What an optimal P, Q and G certificate looks like

Example 1: the anion C₂H₄NO⁻ (SMILES C[N-]C=O), in 6-31G

The anion C₂H₄NO⁻ (SMILES C[N-]C=O, with its heavy atoms numbered from the left). Its nuclei are fixed at these points, in Å:
C1 0.368 1.41 0
N −0.748 0.498 0
C3 −0.449 −0.767 0
O 0.642 −1.372 0
H5 0.324 2.063 −0.887
H6 1.34 0.893 0
H7 0.324 2.063 0.887
H8 −1.397 −1.387 0
We keep 24 electrons in 40 localized RHF/6-31G orbitals, and freeze 8 core electrons. Filled in Hartree–Fock: 1 = σ(C1–N), 2 = σ(C1–H5), 3 = σ(C1–H6), 4 = σ(C1–H7), 5 = sp(N), 6 = σ(N–C3), 7 = πz(N–C3), 8 = σ(C3–O), 9 = πz(C3–O), 10 = σ(C3–H8), 11 = sp(O), 12 = p(O). Empty: 13 = σ*(C1–N), 14 = σ*(C1–H5), 15 = σ*(C1–H6), 16 = σ*(C1–H7), 17 = σ*(N–C3), 18 = πz*(N–C3–O), 19 = σ*(C3–O), 20 = σ*(C3–H8). Outer (empty, and beyond the valence shells): 21–24 = s, px, py, pz on C1; 25–28 = s, px, py, pz on N; 29–32 = s, px, py, pz on C3; 33–36 = s, px, py, pz on O; 37 = s on H5; 38 = s on H6; 39 = s on H7; 40 = s on H8.

H is the Hamiltonian in these orbitals, defined by its integrals rounded to doubles, and E₀ is its lowest singlet energy, in this finite basis and not the continuum. Energies are in millihartree, measured from the Hartree–Fock energy, rounded to −207.24597 hartree. Hartree–Fock means the solution that our iterations reach, which need not be the lowest. Bounds are proved, rounding errors included, and other numbers are only computed. The bounds are rounded outwards, and the windows between them come from the printed numbers. A solve can stop short of its optimum, usually by under 0.1 millihartree, so two solves of the same program can differ slightly.

A lower bound L comes from a semidefinite program that writes H − L as a sum of squares, plus terms that vanish at this electron number and spin. The P, Q and G conditions supply the squares O†O in which O is a sum of terms a_p a_q (P), of terms a†_p a†_q (Q), or of terms a†_p a_q and a constant (G).

An upper bound comes from a trial state, for which we try two or more choices of orbitals and starting point, suggested by a rough solve of a larger program that also has squares of cubic operators, and keep the most promising. Apart from the bound, we compute the state's second-order perturbation correction, from a random sample of its terms if there are too many to sum.

A selected-CI trial state of about 1 million determinants in localized orbitals gives E₀ ≤ −434.7, and second-order perturbation theory would lower its energy by 14.6. P, Q and G give E₀ ≥ −605.1, so the window between the bounds is 170.4 wide.

Each condition splits into blocks by the spin of O. Singlet P has the terms b(p,q) = (a_p↑ a_q↓ + a_q↑ a_p↓)/√2 and b(p,p) = a_p↑ a_p↓, and singlet Q has their adjoints. Singlet G has e(p,q) = (a†_p↑ a_q↑ + a†_p↓ a_q↓)/√2. For a triplet block we show one spin component, which carries the weight of all three. Every term of G has its Hartree–Fock mean subtracted. A block's weight is the sum of its squared coefficients, its rank counts its orthogonal squares that weigh over 1 millihartree, and its slack is the mean of its squares in the trial state. The slacks add up to the window, apart from rounding. A spin multiplet of squares counts once in the rank, and in full in the weight.
block | rank | weight | slack
singlet P | 374 | 18000 | 14.10
triplet P | 273 | 37000 | 14.31
singlet Q | 40 | 3500 | 11.75
triplet Q | 9 | 900 | 2.67
singlet G | 336 | 50000 | 100.07
triplet G | 195 | 21000 | 27.37

Let Z be a block's Gram matrix, so that its squares sum to Σ Z_AB A†B over its terms A and B. A term's weight is Z_AA. Completing the square on A splits off Z_AA O†O, with O = Σ_B (Z_AB/Z_AA) B. The bound is tight only if O nearly annihilates the ground state. If Hartree–Fock dominates that state, O is built mostly of terms that annihilate Hartree–Fock, and uses the other terms X to cancel what correlation leaves. If X is nearly orthogonal to the rest of those, its best coefficient is about −Σ_B c_B ⟨X†B⟩/⟨X†X⟩, where the c_B are the coefficients of the terms that annihilate Hartree–Fock. Below, means are in the trial state, in thousandths.

Singlet P. Here are some of its heaviest terms.
term | orbitals | weight
b(40,40) | outer s(H8) | 260
b(39,39) | outer s(H7) | 250
b(38,38) | outer s(H6) | 240
b(38,15) | outer s(H6) and σ*(C1–H6) | 210
b(37,14) | outer s(H5) and σ*(C1–H5) | 210
b(40,20) | outer s(H8) and σ*(C3–H8) | 200
b(32,29) | outer pz(C3) and outer s(C3) | 160
b(33,33) | outer s(O) | 160

Complete the square on b(40,40). The largest term of O that doesn't annihilate Hartree–Fock is X = b(10,10), for σ(C3–H8), with ⟨X†X⟩ = 981. The largest that do are these.
term B | orbitals | coefficient | ⟨B†B⟩ | ⟨X†B⟩
b(40,40) | outer s(H8) | 1.00 | 1.0 | −30
b(40,20) | outer s(H8) and σ*(C3–H8) | 0.38 | 0.039 | −3
b(20,20) | σ*(C3–H8) | 0.37 | 8.2 | −84
b(20,10) | σ*(C3–H8) and σ(C3–H8) | −0.32 | 6.7 | −7
b(40,10) | outer s(H8) and σ(C3–H8) | −0.31 | 0.81 | 8
b(30,10) | outer px(C3) and σ(C3–H8) | 0.13 | 1.7 | 3
b(30,20) | outer px(C3) and σ*(C3–H8) | −0.11 | 0.17 | −9
These suggest −(−1.00·30 − 0.38·3 − 0.37·84 + 0.32·7 − 0.31·8 + 0.13·3 + 0.11·9)/981 = 0.062 for the coefficient of X, and the certificate has 0.091.
With only the terms that annihilate Hartree–Fock, ⟨O†O⟩ would be 5.0. With all its terms it is 0.94.

Complete the square on b(32,29). The largest term of O that doesn't annihilate Hartree–Fock is X = b(10,7), for σ(C3–H8) and πz(N–C3), with ⟨X†X⟩ = 959. The largest that do are these.
term B | orbitals | coefficient | ⟨B†B⟩ | ⟨X†B⟩
b(32,29) | outer pz(C3) and outer s(C3) | 1.00 | 0.15 | −6
b(29,7) | outer s(C3) and πz(N–C3) | 0.16 | 1.3 | −1
b(29,18) | outer s(C3) and πz*(N–C3–O) | −0.15 | 0.10 | 4
b(29,9) | outer s(C3) and πz(C3–O) | 0.13 | 1.3 | 0
b(19,18) | σ*(C3–O) and πz*(N–C3–O) | −0.13 | 4.2 | 8
These suggest −(−1.00·6 − 0.16·1 − 0.15·4 − 0.13·8)/959 = 0.008 for the coefficient of X, and the certificate has 0.033.
With only the terms that annihilate Hartree–Fock, ⟨O†O⟩ would be 0.87. With all its terms it is 1.6.

Triplet P. Here are some of its heaviest terms.
term | orbitals | weight
a40↑ a10↑ | outer s(H8) and σ(C3–H8) | 1000
a37↑ a2↑ | outer s(H5) and σ(C1–H5) | 1000
a38↑ a3↑ | outer s(H6) and σ(C1–H6) | 980
a35↑ a12↑ | outer py(O) and p(O) | 810
a33↑ a11↑ | outer s(O) and sp(O) | 800
a25↑ a5↑ | outer s(N) and sp(N) | 680
a33↑ a12↑ | outer s(O) and p(O) | 680
a26↑ a5↑ | outer px(N) and sp(N) | 620

Complete the square on a40↑ a10↑. Its largest terms are these.
term B | orbitals | coefficient | ⟨B†B⟩
a40↑ a10↑ | outer s(H8) and σ(C3–H8) | 1.00 | 0.21
a20↑ a10↑ | σ*(C3–H8) and σ(C3–H8) | 0.50 | 3.5
a40↑ a12↑ | outer s(H8) and p(O) | 0.17 | 1.4
a30↑ a10↑ | outer px(C3) and σ(C3–H8) | −0.12 | 1.2
a26↑ a10↑ | outer px(N) and σ(C3–H8) | 0.11 | 4.2
With only the terms that annihilate Hartree–Fock, ⟨O†O⟩ would be 0.30. With all its terms it is 0.30.

Complete the square on a35↑ a12↑. Its largest terms are these.
term B | orbitals | coefficient | ⟨B†B⟩
a35↑ a12↑ | outer py(O) and p(O) | 1.00 | 1.1
a33↑ a11↑ | outer s(O) and sp(O) | 0.64 | 0.70
a34↑ a12↑ | outer px(O) and p(O) | 0.37 | 2.5
a36↑ a9↑ | outer pz(O) and πz(C3–O) | 0.34 | 0.77
a33↑ a8↑ | outer s(O) and σ(C3–O) | 0.24 | 3.2
a19↑ a8↑ | σ*(C3–O) and σ(C3–O) | 0.22 | 4.5
a35↑ a11↑ | outer py(O) and sp(O) | −0.17 | 4.8
a35↑ a8↑ | outer py(O) and σ(C3–O) | 0.14 | 5.3
With only the terms that annihilate Hartree–Fock, ⟨O†O⟩ would be 0.44. With all its terms it is 0.45.

Singlet Q. Here are some of its heaviest terms.
term | orbitals | weight
b(11,11)† | sp(O) | 310
b(2,2)† | σ(C1–H5) | 240
b(3,3)† | σ(C1–H6) | 230
b(10,10)† | σ(C3–H8) | 210
b(5,5)† | sp(N) | 210
b(6,6)† | σ(N–C3) | 190
b(8,8)† | σ(C3–O) | 180
b(1,1)† | σ(C1–N) | 140

Complete the square on b(11,11)†. The largest term of O that doesn't annihilate Hartree–Fock is X = b(18,18)†, for πz*(N–C3–O), with ⟨X†X⟩ = 942. The largest that do are these.
term B | orbitals | coefficient | ⟨B†B⟩ | ⟨X†B⟩
b(11,11)† | sp(O) | 1.00 | 2.7 | −11
b(12,12)† | p(O) | 0.33 | 4.0 | −3
b(9,9)† | πz(C3–O) | 0.31 | 9.5 | −73
b(8,8)† | σ(C3–O) | 0.23 | 3.8 | −6
b(18,9)† | πz*(N–C3–O) and πz(C3–O) | 0.16 | 21.4 | 43
b(11,8)† | sp(O) and σ(C3–O) | 0.11 | 1.2 | 3
b(19,8)† | σ*(C3–O) and σ(C3–O) | −0.10 | 12.2 | 0
b(33,11)† | outer s(O) and sp(O) | −0.10 | 8.6 | 0
These suggest −(−1.00·11 − 0.33·3 − 0.31·73 − 0.23·6 + 0.16·43 + 0.11·3)/942 = 0.031 for the coefficient of X, and the certificate has 0.054.
With only the terms that annihilate Hartree–Fock, ⟨O†O⟩ would be 7.4. With all its terms it is 3.9.

Triplet Q. Here are some of its heaviest terms.
term | orbitals | weight
a†19↑ a†8↑ | σ*(C3–O) and σ(C3–O) | 240
a†13↑ a†1↑ | σ*(C1–N) and σ(C1–N) | 150
a†17↑ a†6↑ | σ*(N–C3) and σ(N–C3) | 78
a†18↑ a†9↑ | πz*(N–C3–O) and πz(C3–O) | 60
a†18↑ a†7↑ | πz*(N–C3–O) and πz(N–C3) | 40
a†12↑ a†9↑ | p(O) and πz(C3–O) | 36
a†18↑ a†8↑ | πz*(N–C3–O) and σ(C3–O) | 34
a†18↑ a†10↑ | πz*(N–C3–O) and σ(C3–H8) | 19

Complete the square on a†19↑ a†8↑. The largest term of O that doesn't annihilate Hartree–Fock is X = a†36↑ a†18↑, for outer pz(O) and πz*(N–C3–O), with ⟨X†X⟩ = 956. The largest that do are these.
term B | orbitals | coefficient | ⟨B†B⟩ | ⟨X†B⟩
a†19↑ a†8↑ | σ*(C3–O) and σ(C3–O) | 1.00 | 2.9 | 0
a†18↑ a†9↑ | πz*(N–C3–O) and πz(C3–O) | −0.43 | 7.5 | −10
a†18↑ a†7↑ | πz*(N–C3–O) and πz(N–C3) | −0.26 | 7.7 | 2
a†17↑ a†6↑ | σ*(N–C3) and σ(N–C3) | −0.22 | 3.5 | 0
a†20↑ a†10↑ | σ*(C3–H8) and σ(C3–H8) | 0.21 | 4.5 | 0
These suggest −(0.43·10 − 0.26·2)/956 = −0.004 for the coefficient of X, and the certificate has −0.009.
With only the terms that annihilate Hartree–Fock, ⟨O†O⟩ would be 3.5. With all its terms it is 3.5.

Singlet G. Here are some of its heaviest terms.
term | orbitals | weight
e(8,19) | σ*(C3–O) → σ(C3–O) | 840
e(6,17) | σ*(N–C3) → σ(N–C3) | 740
e(11,33) | outer s(O) → sp(O) | 680
e(1,13) | σ*(C1–N) → σ(C1–N) | 670
e(10,40) | outer s(H8) → σ(C3–H8) | 590
e(9,36) | outer pz(O) → πz(C3–O) | 580
e(3,38) | outer s(H6) → σ(C1–H6) | 570
e(3,15) | σ*(C1–H6) → σ(C1–H6) | 570

Complete the square on e(8,19). The largest term of O that doesn't annihilate Hartree–Fock is X = e(18,9), for πz(C3–O) → πz*(N–C3–O), with ⟨X†X⟩ = 961. The largest that do are these.
term B | orbitals | coefficient | ⟨B†B⟩ | ⟨X†B⟩
e(8,19) | σ*(C3–O) → σ(C3–O) | 1.00 | 13.3 | 64
e(11,11) | sp(O) | −0.30 | 10.9 | 0
e(12,12) | p(O) | −0.27 | 17.1 | −2
e(9,36) | outer pz(O) → πz(C3–O) | 0.26 | 7.4 | 23
e(9,18) | πz*(N–C3–O) → πz(C3–O) | −0.26 | 22.3 | −73
e(35,35) | outer py(O) | −0.24 | 7.5 | 0
e(36,36) | outer pz(O) | −0.24 | 6.9 | −1
These suggest −(1.00·64 + 0.27·2 + 0.26·23 + 0.26·73 + 0.24·1)/961 = −0.093 for the coefficient of X, and the certificate has −0.143.
With only the terms that annihilate Hartree–Fock, ⟨O†O⟩ would be 58.4. With all its terms it is 4.8.

Complete the square on e(3,15). The largest term of O that doesn't annihilate Hartree–Fock is X = e(15,3), for σ(C1–H6) → σ*(C1–H6), with ⟨X†X⟩ = 986. The largest that do are these.
term B | orbitals | coefficient | ⟨B†B⟩ | ⟨X†B⟩
e(3,15) | σ*(C1–H6) → σ(C1–H6) | 1.00 | 11.2 | −82
e(3,38) | outer s(H6) → σ(C1–H6) | 0.40 | 1.4 | −5
e(3,22) | outer px(C1) → σ(C1–H6) | −0.23 | 1.6 | 5
e(38,38) | outer s(H6) | −0.22 | 2.3 | 0
e(14,14) | σ*(C1–H5) | 0.19 | 18.7 | 0
e(16,16) | σ*(C1–H7) | 0.19 | 18.7 | 0
e(13,13) | σ*(C1–N) | 0.19 | 21.4 | 0
These suggest −(−1.00·82 − 0.40·5 − 0.23·5)/986 = 0.086 for the coefficient of X, and the certificate has 0.142.
With only the terms that annihilate Hartree–Fock, ⟨O†O⟩ would be 29.5. With all its terms it is 4.0.

Triplet G. Here are some of its heaviest terms.
term | orbitals | weight
a†3↓ a38↑ | outer s(H6) → σ(C1–H6) | 550
a†4↓ a39↑ | outer s(H7) → σ(C1–H7) | 540
a†10↓ a40↑ | outer s(H8) → σ(C3–H8) | 530
a†8↓ a19↑ | σ*(C3–O) → σ(C3–O) | 340
a†6↓ a17↑ | σ*(N–C3) → σ(N–C3) | 260
a†10↓ a20↑ | σ*(C3–H8) → σ(C3–H8) | 250
a†4↓ a4↑ | σ(C1–H7) | 250
a†1↓ a13↑ | σ*(C1–N) → σ(C1–N) | 240

Complete the square on a†3↓ a38↑. The largest term of O that doesn't annihilate Hartree–Fock is X = a†15↓ a3↑, for σ(C1–H6) → σ*(C1–H6), with ⟨X†X⟩ = 983. The largest that do are these.
term B | orbitals | coefficient | ⟨B†B⟩ | ⟨X†B⟩
a†3↓ a38↑ | outer s(H6) → σ(C1–H6) | 1.00 | 0.89 | 5
a†3↓ a15↑ | σ*(C1–H6) → σ(C1–H6) | 0.43 | 7.6 | 82
a†3↓ a21↑ | outer s(C1) → σ(C1–H6) | 0.18 | 0.12 | −1
a†15↓ a38↑ | outer s(H6) → σ*(C1–H6) | 0.16 | 1.5 | 2
a†3↓ a25↑ | outer s(N) → σ(C1–H6) | −0.11 | 0.052 | 1
a†3↓ a26↑ | outer px(N) → σ(C1–H6) | −0.10 | 0.072 | −3
a†5↓ a38↑ | outer s(H6) → sp(N) | 0.08 | 0.035 | 1
a†15↓ a15↑ | σ*(C1–H6) | 0.07 | 4.3 | −1
These suggest −(1.00·5 + 0.43·82 − 0.18·1 + 0.16·2 − 0.11·1 + 0.10·3 + 0.08·1 − 0.07·1)/983 = −0.041 for the coefficient of X, and the certificate has −0.050.
With only the terms that annihilate Hartree–Fock, ⟨O†O⟩ would be 2.9. With all its terms it is 0.33.

Complete the square on a†10↓ a40↑. The largest term of O that doesn't annihilate Hartree–Fock is X = a†20↓ a10↑, for σ(C3–H8) → σ*(C3–H8), with ⟨X†X⟩ = 981. The largest that do are these.
term B | orbitals | coefficient | ⟨B†B⟩ | ⟨X†B⟩
a†10↓ a40↑ | outer s(H8) → σ(C3–H8) | 1.00 | 1.1 | 2
a†10↓ a20↑ | σ*(C3–H8) → σ(C3–H8) | 0.42 | 8.3 | 84
a†10↓ a30↑ | outer px(C3) → σ(C3–H8) | −0.21 | 0.22 | 6
a†10↓ a26↑ | outer px(N) → σ(C3–H8) | 0.13 | 0.081 | 2
a†10↓ a35↑ | outer py(O) → σ(C3–H8) | 0.11 | 0.11 | 4
a†20↓ a40↑ | outer s(H8) → σ*(C3–H8) | 0.10 | 1.6 | 5
a†12↓ a40↑ | outer s(H8) → p(O) | 0.10 | 0.067 | 2
These suggest −(1.00·2 + 0.42·84 − 0.21·6 + 0.13·2 + 0.11·4 + 0.10·5 + 0.10·2)/981 = −0.038 for the coefficient of X, and the certificate has −0.047.
With only the terms that annihilate Hartree–Fock, ⟨O†O⟩ would be 3.0. With all its terms it is 0.33.

Example 2: the singlet CH₃NO (SMILES [CH]NO) with its C–N–O–H6 dihedral at 120°, in 6-31G

The definitions and methods carry over from above, with every symbol now referring to this example.

The singlet CH₃NO (SMILES [CH]NO), turned about its N–O bond so that the dihedral C–N–O–H6 is 120° (from 0°). Its nuclei are fixed at these points, in Å:
C 0.615 0.157 −1.089
N −0.183 −0.276 −0.203
O −0.111 0.209 1.114
H4 0.412 −0.331 −2.051
H5 −0.947 −0.96 −0.203
H6 −0.979 0.607 1.296
We keep 18 electrons in 30 localized RHF/6-31G orbitals, and freeze 6 core electrons. Filled in Hartree–Fock: 1 = sp(C), 2 = σ(C–N), 3 = π(C–N), 4 = σ(C–H4), 5 = σ(N–O), 6 = σ(N–H5), 7 = sp(O), 8 = p(O), 9 = σ(O–H6). Empty: 10 = σ*(C–N), 11 = π*(C–N), 12 = σ*(C–H4), 13 = σ*(N–O), 14 = σ*(N–H5), 15 = σ*(O–H6). Outer (empty, and beyond the valence shells): 16–19 = s, px, py, pz on C; 20–23 = s, px, py, pz on N; 24–27 = s, px, py, pz on O; 28 = s on H4; 29 = s on H5; 30 = s on H6.

Energies are in millihartree, measured from the Hartree–Fock energy, rounded to −168.68511 hartree.

A selected-CI trial state of about 1 million determinants in localized orbitals gives E₀ ≤ −337.6, and second-order perturbation theory would lower its energy by 6.0. P, Q and G give E₀ ≥ −451.7, so the window between the bounds is 114.1 wide.

block | rank | weight | slack
singlet P | 221 | 15000 | 9.91
triplet P | 164 | 30000 | 9.98
singlet Q | 28 | 2600 | 8.09
triplet Q | 7 | 1000 | 3.02
singlet G | 198 | 37000 | 63.30
triplet G | 120 | 16000 | 19.78

Singlet P. Here are some of its heaviest terms.
term | orbitals | weight
b(28,28) | outer s(H4) | 300
b(30,30) | outer s(H6) | 290
b(29,29) | outer s(H5) | 270
b(30,15) | outer s(H6) and σ*(O–H6) | 260
b(29,14) | outer s(H5) and σ*(N–H5) | 220
b(28,12) | outer s(H4) and σ*(C–H4) | 210
b(28,4) | outer s(H4) and σ(C–H4) | 190
b(18,16) | outer py(C) and outer s(C) | 180

Complete the square on b(28,28). The largest term of O that doesn't annihilate Hartree–Fock is X = b(4,4), for σ(C–H4), with ⟨X†X⟩ = 980. The largest that do are these.
term B | orbitals | coefficient | ⟨B†B⟩ | ⟨X†B⟩
b(28,28) | outer s(H4) | 1.00 | 0.81 | −27
b(28,4) | outer s(H4) and σ(C–H4) | −0.36 | 0.63 | 5
b(28,12) | outer s(H4) and σ*(C–H4) | 0.35 | 0.082 | −7
b(12,12) | σ*(C–H4) | 0.34 | 7.7 | −82
b(12,4) | σ*(C–H4) and σ(C–H4) | −0.32 | 5.4 | −3
b(16,4) | outer s(C) and σ(C–H4) | −0.09 | 2.4 | −1
b(16,12) | outer s(C) and σ*(C–H4) | 0.09 | 0.50 | 1
b(18,4) | outer py(C) and σ(C–H4) | 0.07 | 2.1 | 2
These suggest −(−1.00·27 − 0.36·5 − 0.35·7 − 0.34·82 + 0.32·3 + 0.09·1 + 0.09·1 + 0.07·2)/980 = 0.059 for the coefficient of X, and the certificate has 0.082.
With only the terms that annihilate Hartree–Fock, ⟨O†O⟩ would be 4.1. With all its terms it is 0.64.

Complete the square on b(29,29). The largest term of O that doesn't annihilate Hartree–Fock is X = b(6,6), for σ(N–H5), with ⟨X†X⟩ = 981. The largest that do are these.
term B | orbitals | coefficient | ⟨B†B⟩ | ⟨X†B⟩
b(29,29) | outer s(H5) | 1.00 | 0.48 | −20
b(14,14) | σ*(N–H5) | 0.39 | 7.2 | −77
b(29,14) | outer s(H5) and σ*(N–H5) | 0.30 | 0.25 | −14
b(29,6) | outer s(H5) and σ(N–H5) | −0.27 | 0.67 | 4
b(14,6) | σ*(N–H5) and σ(N–H5) | −0.25 | 8.5 | −6
b(21,6) | outer px(N) and σ(N–H5) | 0.12 | 2.5 | 5
b(21,14) | outer px(N) and σ*(N–H5) | −0.10 | 0.53 | −9
These suggest −(−1.00·20 − 0.39·77 − 0.30·14 − 0.27·4 + 0.25·6 + 0.12·5 + 0.10·9)/981 = 0.053 for the coefficient of X, and the certificate has 0.078.
With only the terms that annihilate Hartree–Fock, ⟨O†O⟩ would be 3.6. With all its terms it is 0.88.

Triplet P. Here are some of its heaviest terms.
term | orbitals | weight
a28↑ a4↑ | outer s(H4) and σ(C–H4) | 1000
a24↑ a8↑ | outer s(O) and p(O) | 920
a29↑ a6↑ | outer s(H5) and σ(N–H5) | 880
a30↑ a9↑ | outer s(H6) and σ(O–H6) | 810
a26↑ a8↑ | outer py(O) and p(O) | 810
a20↑ a3↑ | outer s(N) and π(C–N) | 680
a24↑ a7↑ | outer s(O) and sp(O) | 650
a16↑ a1↑ | outer s(C) and sp(C) | 620

Complete the square on a28↑ a4↑. Its largest terms are these.
term B | orbitals | coefficient | ⟨B†B⟩
a28↑ a4↑ | outer s(H4) and σ(C–H4) | 1.00 | 0.094
a12↑ a4↑ | σ*(C–H4) and σ(C–H4) | 0.48 | 2.1
a28↑ a1↑ | outer s(H4) and sp(C) | −0.13 | 1.2
a23↑ a4↑ | outer pz(N) and σ(C–H4) | 0.10 | 2.1
a28↑ a2↑ | outer s(H4) and σ(C–N) | −0.09 | 1.3
a28↑ a5↑ | outer s(H4) and σ(N–O) | 0.09 | 1.3
a17↑ a4↑ | outer px(C) and σ(C–H4) | −0.06 | 2.3
a28↑ a12↑ | outer s(H4) and σ*(C–H4) | −0.06 | 0.023
With only the terms that annihilate Hartree–Fock, ⟨O†O⟩ would be 0.22. With all its terms it is 0.23.

Complete the square on a24↑ a8↑. The largest term of O that doesn't annihilate Hartree–Fock is X = a8↑ a5↑, for p(O) and σ(N–O), with ⟨X†X⟩ = 968. The largest that do are these.
term B | orbitals | coefficient | ⟨B†B⟩ | ⟨X†B⟩
a24↑ a8↑ | outer s(O) and p(O) | 1.00 | 2.7 | 2
a26↑ a7↑ | outer py(O) and sp(O) | 0.43 | 6.0 | 0
a26↑ a9↑ | outer py(O) and σ(O–H6) | 0.24 | 5.8 | 0
a25↑ a7↑ | outer px(O) and sp(O) | 0.18 | 2.1 | 0
a27↑ a7↑ | outer pz(O) and sp(O) | −0.17 | 2.2 | 0
a26↑ a5↑ | outer py(O) and σ(N–O) | 0.16 | 5.8 | 5
These suggest −(1.00·2 + 0.16·5)/968 = −0.003 for the coefficient of X, and the certificate has −0.007.
With only the terms that annihilate Hartree–Fock, ⟨O†O⟩ would be 0.69. With all its terms it is 0.64.

Singlet Q. Here are some of its heaviest terms.
term | orbitals | weight
b(7,7)† | sp(O) | 360
b(6,6)† | σ(N–H5) | 240
b(2,2)† | σ(C–N) | 210
b(9,9)† | σ(O–H6) | 200
b(4,4)† | σ(C–H4) | 180
b(1,1)† | sp(C) | 160
b(8,7)† | p(O) and sp(O) | 150
b(8,8)† | p(O) | 150

Complete the square on b(7,7)†. The largest term of O that doesn't annihilate Hartree–Fock is X = b(13,13)†, for σ*(N–O), with ⟨X†X⟩ = 959. The largest that do are these.
term B | orbitals | coefficient | ⟨B†B⟩ | ⟨X†B⟩
b(7,7)† | sp(O) | 1.00 | 3.7 | −23
b(8,8)† | p(O) | 0.29 | 3.6 | −17
b(9,9)† | σ(O–H6) | 0.23 | 7.7 | −8
b(9,7)† | σ(O–H6) and sp(O) | 0.19 | 2.1 | −4
b(5,5)† | σ(N–O) | 0.16 | 11.2 | −97
b(13,5)† | σ*(N–O) and σ(N–O) | −0.13 | 15.4 | −2
These suggest −(−1.00·23 − 0.29·17 − 0.23·8 − 0.19·4 − 0.16·97 + 0.13·2)/959 = 0.048 for the coefficient of X, and the certificate has 0.073.
With only the terms that annihilate Hartree–Fock, ⟨O†O⟩ would be 7.8. With all its terms it is 2.8.

Triplet Q. Here are some of its heaviest terms.
term | orbitals | weight
a†13↑ a†5↑ | σ*(N–O) and σ(N–O) | 440
a†15↑ a†9↑ | σ*(O–H6) and σ(O–H6) | 110
a†11↑ a†3↑ | π*(C–N) and π(C–N) | 90
a†10↑ a†2↑ | σ*(C–N) and σ(C–N) | 75
a†14↑ a†6↑ | σ*(N–H5) and σ(N–H5) | 57
a†13↑ a†7↑ | σ*(N–O) and sp(O) | 36
a†13↑ a†9↑ | σ*(N–O) and σ(O–H6) | 23
a†13↑ a†2↑ | σ*(N–O) and σ(C–N) | 12

Complete the square on a†13↑ a†5↑. The largest term of O that doesn't annihilate Hartree–Fock is X = a†27↑ a†13↑, for outer pz(O) and σ*(N–O), with ⟨X†X⟩ = 969. The largest that do are these.
term B | orbitals | coefficient | ⟨B†B⟩ | ⟨X†B⟩
a†13↑ a†5↑ | σ*(N–O) and σ(N–O) | 1.00 | 4.9 | 9
a†15↑ a†9↑ | σ*(O–H6) and σ(O–H6) | −0.31 | 3.1 | 0
a†11↑ a†3↑ | π*(C–N) and π(C–N) | −0.18 | 7.7 | 0
a†10↑ a†2↑ | σ*(C–N) and σ(C–N) | −0.17 | 3.6 | 0
a†13↑ a†9↑ | σ*(N–O) and σ(O–H6) | 0.17 | 12.5 | −2
a†14↑ a†6↑ | σ*(N–H5) and σ(N–H5) | 0.16 | 3.7 | 0
These suggest −(1.00·9 − 0.17·2)/969 = −0.009 for the coefficient of X, and the certificate has −0.008.
With only the terms that annihilate Hartree–Fock, ⟨O†O⟩ would be 3.7. With all its terms it is 3.6.

Singlet G. Here are some of its heaviest terms.
term | orbitals | weight
e(2,10) | σ*(C–N) → σ(C–N) | 730
e(5,13) | σ*(N–O) → σ(N–O) | 700
e(9,15) | σ*(O–H6) → σ(O–H6) | 680
e(8,26) | outer py(O) → p(O) | 640
e(6,14) | σ*(N–H5) → σ(N–H5) | 600
e(4,28) | outer s(H4) → σ(C–H4) | 590
e(9,30) | outer s(H6) → σ(O–H6) | 580
e(6,29) | outer s(H5) → σ(N–H5) | 580

Complete the square on e(2,10). The largest term of O that doesn't annihilate Hartree–Fock is X = e(11,3), for π(C–N) → π*(C–N), with ⟨X†X⟩ = 968. The largest that do are these.
term B | orbitals | coefficient | ⟨B†B⟩ | ⟨X†B⟩
e(2,10) | σ*(C–N) → σ(C–N) | 1.00 | 11.7 | −66
e(3,11) | π*(C–N) → π(C–N) | 0.30 | 34.5 | −95
e(2,20) | outer s(N) → σ(C–N) | 0.27 | 0.63 | −1
e(1,1) | sp(C) | 0.23 | 39.8 | −4
e(12,12) | σ*(C–H4) | 0.23 | 19.2 | 1
These suggest −(−1.00·66 − 0.30·95 − 0.27·1 − 0.23·4 + 0.23·1)/968 = 0.099 for the coefficient of X, and the certificate has 0.157.
With only the terms that annihilate Hartree–Fock, ⟨O†O⟩ would be 55.7. With all its terms it is 4.3.

Complete the square on e(6,14). The largest term of O that doesn't annihilate Hartree–Fock is X = e(14,6), for σ(N–H5) → σ*(N–H5), with ⟨X†X⟩ = 985. The largest that do are these.
term B | orbitals | coefficient | ⟨B†B⟩ | ⟨X†B⟩
e(6,14) | σ*(N–H5) → σ(N–H5) | 1.00 | 12.2 | −77
e(6,29) | outer s(H5) → σ(N–H5) | 0.35 | 1.0 | −10
e(6,20) | outer s(N) → σ(N–H5) | −0.31 | 0.55 | 5
e(6,21) | outer px(N) → σ(N–H5) | 0.25 | 0.64 | −6
e(6,22) | outer py(N) → σ(N–H5) | 0.24 | 0.60 | −6
e(3,22) | outer py(N) → π(C–N) | 0.24 | 3.5 | −27
e(2,10) | σ*(C–N) → σ(C–N) | −0.23 | 11.7 | 24
These suggest −(−1.00·77 − 0.35·10 − 0.31·5 − 0.25·6 − 0.24·6 − 0.24·27 − 0.23·24)/985 = 0.098 for the coefficient of X, and the certificate has 0.152.
With only the terms that annihilate Hartree–Fock, ⟨O†O⟩ would be 48.2. With all its terms it is 3.9.

Triplet G. Here are some of its heaviest terms.
term | orbitals | weight
a†4↓ a28↑ | outer s(H4) → σ(C–H4) | 610
a†6↓ a29↑ | outer s(H5) → σ(N–H5) | 530
a†9↓ a30↑ | outer s(H6) → σ(O–H6) | 500
a†4↓ a12↑ | σ*(C–H4) → σ(C–H4) | 310
a†9↓ a15↑ | σ*(O–H6) → σ(O–H6) | 290
a†6↓ a6↑ | σ(N–H5) | 270
a†8↓ a24↑ | outer s(O) → p(O) | 270
a†6↓ a14↑ | σ*(N–H5) → σ(N–H5) | 270

Complete the square on a†4↓ a28↑. The largest term of O that doesn't annihilate Hartree–Fock is X = a†12↓ a4↑, for σ(C–H4) → σ*(C–H4), with ⟨X†X⟩ = 981. The largest that do are these.
term B | orbitals | coefficient | ⟨B†B⟩ | ⟨X†B⟩
a†4↓ a28↑ | outer s(H4) → σ(C–H4) | 1.00 | 0.99 | 5
a†4↓ a12↑ | σ*(C–H4) → σ(C–H4) | 0.39 | 7.7 | 82
a†28↓ a28↑ | outer s(H4) | −0.14 | 0.55 | 0
a†4↓ a23↑ | outer pz(N) → σ(C–H4) | 0.12 | 0.11 | 1
a†4↓ a18↑ | outer py(C) → σ(C–H4) | −0.11 | 0.41 | 3
a†4↓ a19↑ | outer pz(C) → σ(C–H4) | −0.11 | 0.30 | 7
a†4↓ a17↑ | outer px(C) → σ(C–H4) | −0.09 | 0.45 | 1
a†4↓ a4↑ | σ(C–H4) | 0.08 | 5.6 | 2
These suggest −(1.00·5 + 0.39·82 + 0.12·1 − 0.11·3 − 0.11·7 − 0.09·1 + 0.08·2)/981 = −0.037 for the coefficient of X, and the certificate has −0.043.
With only the terms that annihilate Hartree–Fock, ⟨O†O⟩ would be 2.6. With all its terms it is 0.25.

Complete the square on a†9↓ a30↑. The largest term of O that doesn't annihilate Hartree–Fock is X = a†15↓ a9↑, for σ(O–H6) → σ*(O–H6), with ⟨X†X⟩ = 981. The largest that do are these.
term B | orbitals | coefficient | ⟨B†B⟩ | ⟨X†B⟩
a†9↓ a30↑ | outer s(H6) → σ(O–H6) | 1.00 | 0.53 | 12
a†9↓ a15↑ | σ*(O–H6) → σ(O–H6) | 0.34 | 7.5 | 78
a†15↓ a30↑ | outer s(H6) → σ*(O–H6) | 0.27 | 0.72 | 3
a†7↓ a30↑ | outer s(H6) → sp(O) | −0.13 | 0.067 | −5
a†5↓ a30↑ | outer s(H6) → σ(N–O) | −0.11 | 0.090 | −2
a†15↓ a15↑ | σ*(O–H6) | 0.09 | 5.1 | −6
a†9↓ a21↑ | outer px(N) → σ(O–H6) | 0.08 | 0.056 | 1
a†30↓ a15↑ | σ*(O–H6) → outer s(H6) | 0.08 | 12.9 | 0
These suggest −(1.00·12 + 0.34·78 + 0.27·3 + 0.13·5 + 0.11·2 − 0.09·6 + 0.08·1)/981 = −0.041 for the coefficient of X, and the certificate has −0.048.
With only the terms that annihilate Hartree–Fock, ⟨O†O⟩ would be 2.5. With all its terms it is 0.37.